Band bottom of a hexagonal array of quantum dots with space group P6/mmm

A particle in the infinite continuum has H = −∇²/(4π²) + V. The cell is spanned by two unit vectors 120° apart and a perpendicular one of length 1. With centres in fractional coordinates, V = −1 in a ball of radius 0.32 centred at (0, 0, 0); and V = 0 elsewhere. Bound its least energy E₀.

Bounds are rounded outwards (lower ones down, upper ones up), and each term in a sum's upper bound is rounded up. Percentage widths come from the printed numbers.

The balls fill f = (4π/3)×0.32³/(√3/2) ≈ 0.15849 of the cell. So ⟨V⟩ ≈ −0.15849, its variance is σ² ≈ 0.13337, and −1 ≤ E₀ ≤ −0.158. Wave vectors are listed in the reciprocal basis, so exp(2πi G·r) is periodic for integers G = (h, j, l), and |G|² = (4/3)[h² + hj + j² + 0.75l²]. The ground state is periodic, and every wave but the constant has kinetic energy t = |G|² ≥ 1. Temple's bound is ⟨V⟩ − σ²/(1 − 1 − ⟨V⟩) ≥ −1.000, no better than min V. Capping all those t at 1 lowers H to 1 + V minus the projector on the constant. So E is a lower bound if 1 + V − E is positive, with harmonic mean at least 1. At E = −0.399 that mean is 1/(0.15849/0.399 + 0.84151/1.399) ≈ 1.0013.

The Fourier coefficients are V(G) = V f F S, where F = 3(sin x − x cos x)/x³ at x = 2π|G| × radius, and S is the mean of exp(−2πi G·r) over the centres. Let w sum |V(G)|² over a set of equivalent G, so that by Parseval the w total σ². Off the constant, H ≥ t − 1, so by the Schur complement any E below 0 with Σ w/(t − 1 − E) ≤ ⟨V⟩ − E is a lower bound. Try E = −0.322, with F and w calculated from unrounded values:

G | count | t | x | F | S | w | w/(t − 0.678) ≤
(0, 0, 1) | 2 | 1 | 2.01 | 0.650 | 1 | 0.02122 | 0.0660
(1, 0, 0) | 6 | 4/3 | 2.32 | 0.555 | 1 | 0.04643 | 0.0709
(1, 0, 1) | 12 | 7/3 | 3.07 | 0.325 | 1 | 0.03175 | 0.0192
(1, 1, 0) | 6 | 4 | 4.02 | 0.083 | 1 | 0.00103 | 0.0004
(0, 0, 2) | 2 | 4 | 4.02 | 0.083 | 1 | 0.000344 | 0.0002
(1, 1, 1) | 12 | 5 | 4.50 | −0.0004 | 1 | 3.87×10⁻⁸ | 0.0001
(2, 0, 0) | 6 | 16/3 | 4.64 | −0.020 | 1 | 6.21×10⁻⁵ | 0.0001
(1, 0, 2) | 12 | 16/3 | 4.64 | −0.020 | 1 | 0.000124 | 0.0001

The remaining 0.0324, or 24% of σ², has t ≥ 19/3 and adds at most 0.0058. The total, 0.1628, is under ⟨V⟩ − E ≥ 0.1635, so E₀ ≥ −0.322, which beats −0.399.

In real space, cut out a ball of radius 0.5 around each dot, with a free (Neumann) wall, which can only lower the energy. These don't overlap, and H ≥ 0 between them. At E = −0.351 the radial solution sin(qr)/r has q ≈ 5.062, no node, and u′/u ≈ −3.37 at r = 0.32. The outer solution, with decay rate 3.722 and no slope at the wall, has the lower value −3.38 there. Joined, they make a positive u with Hu ≥ Eu, so E₀ ≥ −0.351, which is no better than −0.322.

Now keep all waves below t = Λ, and write [g] for a function's matrix in them. Schur's bound subtracts ([V²] − [V]²)/(Λ − 1 − E) from [V]. Capping the kinetic energy at Λ replaces [V] by [1/(Λ + V − E)]⁻¹ − Λ + E, since a positive g is at least [1/g]⁻¹. Either way, E is a lower bound if t plus that matrix has no eigenvalue below E.

waves | Λ | Ritz (upper) | Schur | capped | width/(⟨V⟩ − E₀) | time
1 | 1 | −0.15 | −0.46 | −0.40 | 238% | 5 ms
21 | 4 | −0.258 | −0.278 | −0.275 | 16% | 6 ms
59 | 19/3 | −0.2609 | −0.2696 | −0.2690 | 7.7% | 11 ms
145 | 12 | −0.2627 | −0.2657 | −0.2656 | 2.8% | 37 ms
405 | 25 | −0.26330 | −0.26427 | −0.26425 | 0.90% | 0.3 s
1057 | 44 | −0.26350 | −0.26390 | −0.26389 | 0.37% | 2.8 s

So −0.26389 ≤ E₀ ≤ −0.26350. The table's percentages take ⟨V⟩ − E₀ as 0.10501. From 145 waves on, the width falls about as Λ^−1.5. The Ritz state has kinetic energy 0.14, and 40% of its weight in the balls, which fill 16%.

Second-order perturbation theory has Σw/t ≈ 0.0212 + 0.0348 + 0.0136 + 0.0003 + 0.0001 + 8×10⁻⁹ + 1×10⁻⁵ + 2×10⁻⁵, plus at most 0.0052. Its energy, in [−0.234, −0.228], is provably too high.

At other strengths:

V scaled by | ⟨V⟩ | capped, one wave | E₀ from 405 waves
−1 | 0.158 | 0.082 | [0.1074, 0.1079]
0.25 | −0.040 | −0.050 | [−0.0447, −0.0445]
1 | −0.158 | −0.399 | [−0.26425, −0.26330]
4 | −0.634 | −3.199 | [−2.500, −2.487]